How small can U⁴⁶⁺ be?

U⁴⁶⁺ (palladium-like uranium) has 46 electrons and a fixed nucleus, with H = Σᵢ(−½∇ᵢ² − 92/rᵢ) + W (continuum, nonrelativistic, atomic units), where W sums 1/rᵢⱼ over 1035 pairs. What do bounds on energies prove about ⟨Σrᵢ⟩, ⟨Σrᵢ²⟩ and ⟨Σ1/rᵢ²⟩ in an exact ground state, of energy E?

Bounds are rounded outwards (lower ones down, upper ones up), as are the two percentages that pin ⟨Σ1/rᵢ²⟩. The gap and percentages come from the printed numbers.

The Hartree–Fock determinant [Kr] 4d¹⁰ ¹S gives E ≤ −24298. So for an observable A and any number t, a lower bound L on H + tA gives, in the ground state, t⟨A⟩ ≥ L − E ≥ L + 24298. Smearing the 46 electrons to Gaussians of width s lowers their repulsion, and their difference from a screening charge (charges q shaped like exp(−r²/a²)) has a positive Coulomb energy. Dropping that square gives Onsager's inequality W ≥ Σᵢu(rᵢ) − D, with u(r) = maxₛ[Σq erf(r/√(a² + s²))/r − 1/(√(2π)s)] and D = ΣΣqq′/√(π(a² + a′²)). That leaves independent electrons, whose lowest levels we add up. At t = 0, (q, a) = (1.5, 0.015), (5.8, 0.043), (16.1, 0.11), (22.4, 0.28) gives D ≤ 5385.53 (the unrounded sum of self-energies near 59.8, 312, 940, 715 and cross terms near 216, 245, 135, 892, 518, 1353). At a few radii, with one term for each Gaussian and the smeared electron's self-energy last, adding the terms as rounded:

r | best s | u(r) | screened charge 92 − ru
0.01 | 0.011 | 83 + 145 + 164 + 90 − 36 = 446 | 87.5
0.02 | 0.014 | 62 + 136 + 162 + 90 − 28 = 422 | 83.6
0.05 | 0.023 | 29.7 + 98.9 + 151.6 + 89.0 − 17.3 = 351.9 | 74.4
0.1 | 0.037 | 15.0 + 57.3 + 125.1 + 85.9 − 10.8 = 272.5 | 64.8
0.2 | 0.065 | 7.5 + 29.0 + 78.3 + 75.6 − 6.1 = 184.3 | 55.1
0.5 | 0.17 | 3.00 + 11.60 + 32.18 + 43.42 − 2.35 = 87.85 | 48.1
1 | 0.42 | 1.50 + 5.80 + 16.08 + 22.29 − 0.95 = 44.72 | 47.3

Lower bounds on the filled levels of −½∇² − 92/r + u are 1s² −3802.16, 2s² −731.40, 2p⁶ −712.09, 3s² −243.90, 3p⁶ −234.42, 3d¹⁰ −216.47, 4s² −110.79, 4p⁶ −106.35, 4d¹⁰ −98.19, so E ≥ −19240.26 − 5385.53 ≥ −24626. That gap, 328 or 1.3% of the upper bound's size, gets divided by t, so t can't be small, while a large t distorts the atom.

The virial theorem puts the kinetic energy at T ≤ 24626. Hardy's inequality gives ⟨Σ1/rᵢ²⟩ ≤ 8T ≤ 197008. Filling oscillator shells, 2 × 1.5 + 6 × 2.5 + 12 × 3.5 + 20 × 4.5 + 6 × 5.5 = 183, gives ⟨Σrᵢ²⟩ ≥ 183²/2T ≥ 0.67. Filling hydrogenic ones gives ⟨Σ1/rᵢ⟩ ≤ 2√((2/2 + 8/8 + 18/18 + 18/32)T) ≤ 593, so ⟨Σrᵢ⟩ ≥ 46²/593 ≥ 3.56. Adding tA to the one-electron potential, and refitting the screening, gives, around the best t:

A | t | L | ⟨A⟩
Σ1/rᵢ² | −0.015 | −25347 | ≤ 69934
Σ1/rᵢ² | −0.03 | −26179 | ≤ 62700
Σ1/rᵢ² | −0.07 | −29319 | ≤ 71729
Σ1/rᵢ² | 0.02 | −23796 | ≥ 25100
Σ1/rᵢ² | 0.05 | −22754 | ≥ 30880
Σ1/rᵢ² | 0.1 | −21379 | ≥ 29190
Σrᵢ | 200 | −22934 | ≥ 6.82
Σrᵢ | 500 | −20661 | ≥ 7.27
Σrᵢ | 1000 | −17399 | ≥ 6.89
Σrᵢ² | 300 | −23942 | ≥ 1.18
Σrᵢ² | 700 | −23190 | ≥ 1.58
Σrᵢ² | 1500 | −22074 | ≥ 1.48

With the term 700r², (q, a) = (1.5, 0.015), (6, 0.042), (16.9, 0.12), (21.4, 0.21) gives D ≤ 6121.31 and, per electron, the lower bounds 1s² −3775.64, 2s² −704.64, 2p⁶ −685.78, 3s² −205.46, 3p⁶ −197.35, 3d¹⁰ −182.80, 4s² −35.12, 4p⁶ −32.86, 4f¹⁰ −30.25, so H + tA ≥ −17068.16 − 6121.31 ≥ −23190. Hence ⟨Σrᵢ²⟩ ≥ (−23190 + 24298)/700 ≥ 1.58. Compared with t = 0, this filling has 10 more in 4f, with 10 fewer in 4d.

With the term 500r, (q, a) = (1.5, 0.015), (5.1, 0.04), (16.2, 0.11), (23.2, 0.19) gives D ≤ 6472.06 and, per electron, the lower bounds 1s² −3755.23, 2s² −662.75, 2p⁶ −648.03, 3s² −138.88, 3p⁶ −132.93, 3d¹⁰ −122.88, 4s² 45.67, 4f¹⁴ 46.77, 4p² 47.03, so H + tA ≥ −14188.10 − 6472.06 ≥ −20661. Hence ⟨Σrᵢ⟩ ≥ (−20661 + 24298)/500 ≥ 7.27.

The term −0.03/r² lowers the effective l of s states to √(¼ − 0.06) − ½ = −0.064. Then (q, a) = (1.5, 0.014), (6, 0.042), (15.6, 0.11), (22.5, 0.27) gives D ≤ 5458.01 and, per electron, the lower bounds 1s² −4389.18, 2s² −793.11, 2p⁶ −728.40, 3s² −258.05, 3p⁶ −237.86, 3d¹⁰ −217.93, 4s² −115.44, 4p⁶ −107.55, 4d¹⁰ −98.71, so H + tA ≥ −20720.82 − 5458.01 ≥ −26179. Hence ⟨Σ1/rᵢ²⟩ ≤ (−26179 + 24298)/(−0.03) ≤ 62700.

For comparison, per electron in the determinant's (not canonical) orbitals:

subshell | ⟨1/r²⟩ | ⟨r⟩ | ⟨r²⟩
1s | 16757 | 0.0164 | 0.000361
2s | 1900 | 0.0687 | 0.00553
2p | 635 | 0.0580 | 0.00406
3s | 456 | 0.169 | 0.0326
3p | 152 | 0.161 | 0.0297
3d | 88.8 | 0.139 | 0.0224
4s | 146 | 0.338 | 0.128
4p | 48.8 | 0.334 | 0.126
4d | 27.9 | 0.323 | 0.119
sum over all 46 | 44700 | 9.12 | 2.71

So ⟨Σ1/rᵢ²⟩, of which 1s supplies 75%, is pinned between 69% and 141% of the determinant's value. The bound on ⟨Σrᵢ⟩ reaches 80% (from T alone, 39%), and that on ⟨Σrᵢ²⟩, of which 4d supplies 44%, reaches 58% (from T alone, 25%). Neither gets an upper bound, since for t < 0 the energy is unbounded below.